Shooting with a truncated series for a quadratic-plus-sextic potential in two dimensions

(a) A particle in two dimensions has H = −∇² + V with V = 4r⁶ + r²/4 (ħ²/2m = 1). E₀ is its lowest energy. Enclose E₀ with a few terms of a Taylor series.
(b) E₀ is its lowest energy with angular momentum ℓ = 1. The rest is as in (a).

(a) The ground state has no node, so work among radial states. Here ∇²ψ = ψ″ + ψ′/r, with weight r.

Solve (H − E)Pφ = 0 by a series P = Σcₙrⁿ with c₀ = 1, and cut it off, leaving (H − E)Pφ = Rφ. If P > 0 and R ≥ 0, Barta's inequality gives E₀ ≥ E. If R ≤ 0 up to a first zero of P, then Pφ cut off there is a trial state, and E₀ ≤ E.

With E = 17/5 and φ = e^(−3r²/4), n²cₙ = (3n − 32/5)cₙ₋₂ − 2cₙ₋₄ + 4cₙ₋₈. So c₂ = (−2/5)/4 = −1/10, c₄ = (−14/25 − 2)/16 = −4/25, c₆ = (−232/125 + 1/5)/36 = −23/500 and c₈ = (−506/625 + 8/25 + 4)/64 = 1097/20000. Stopping there,
  P = 1097r⁸/20000 − 23r⁶/500 − 4r⁴/25 − r²/10 + 1 = (r² − 2)²(1097r⁴/20000 + 867r²/5000 + 1/4) + 321r⁴/5000 + 129r²/625 > 0
  R = 1097r¹⁴/5000 − 23r¹²/125 − 7497r¹⁰/10000 + 49323r⁸/50000 = r⁸(r² − 3/2)²(1097r²/5000 + 16441/37500) + 2683r¹²/75000 + 7193r¹⁰/100000 ≥ 0
so E₀ ≥ 17/5 = 3.4.

With E = 4 and φ = e^(−3r²/2), n²cₙ = (6n − 10)cₙ₋₂ − (35/4)cₙ₋₄ + 4cₙ₋₈. So c₂ = 2/4 = 1/2, c₄ = (7 − 35/4)/16 = −7/64 and c₆ = (−91/32 − 35/8)/36 = −77/384. Stopping there,
  P(2) = 1 + 2 − 7/4 − 77/6 < 0
  −R = 77r¹²/96 + 7r¹⁰/16 − 5767r⁸/1536 + 2045r⁶/768 = (77/96)r⁸(r² − 1)² + (49/24)r⁶(r² − 9/8)² + 19r⁸/512 + 121r⁶/1536 ≥ 0 up to r = 2
so E₀ ≤ 4.

So 3.40 ≤ E₀ ≤ 4.00, a gap of 16% of the zero-point energy. Numerically (uncertified) E₀ ≈ 3.784. On the same scale the lower bound misses it by 10%, and the upper by 5.7%.

(b) Writing ψ = re^(iθ)f(r) makes f a radial function in 4 dimensions, with ∇²f = f″ + 3f′/r and weight r³.

With E = 8 and φ = e^(−7r²/4), n(n + 2)cₙ = (7n − 8)cₙ₋₂ − 12cₙ₋₄ + 4cₙ₋₈. So c₂ = 6/8 = 3/4, c₄ = (15 − 12)/24 = 1/8, c₆ = (17/4 − 9)/48 = −19/192, c₈ = (−19/4 − 3/2 + 4)/80 = −9/320 and c₁₀ = (−279/160 + 19/16 + 3)/120 = 391/19200. Stopping there,
  P = 391r¹⁰/19200 − 9r⁸/320 − 19r⁶/192 + r⁴/8 + 3r²/4 + 1 = (r² − 3)²(391r⁶/19200 + 301r⁴/3200 + 17r²/108 + 1/9) + 21553r⁶/172800 + 1073r⁴/9600 > 0
  R = 391r¹⁶/4800 − 9r¹⁴/80 − 3073r¹²/4800 + 11449r¹⁰/4800 = r¹⁰(r² − 3)²(391r²/4800 + 201/800) + r¹⁴/8 + 161r¹²/1200 + 119r¹⁰/960 ≥ 0
so E₀ ≥ 8.

With E = 10 and φ = e^(−5r²/4), n(n + 2)cₙ = (5n − 10)cₙ₋₂ − 6cₙ₋₄ + 4cₙ₋₈. So c₂ = 0/8 = 0 and c₄ = (−6)/24 = −1/4. Stopping there,
  P(2) = 1 − 4 < 0
  −R = r¹⁰ − 11r⁶/2 + 5r⁴ = r⁴(r² − 4/3)²(r² + 119/48) + (3/16)r⁴(r² − 16/9)² ≥ 0 up to r = 2
so E₀ ≤ 10.

So 8.00 ≤ E₀ ≤ 10.00, a gap of 22% of the height above the bottom of the well. Numerically (uncertified) E₀ ≈ 9.062. On the same scale the lower bound misses it by 12%, and the upper by 10%.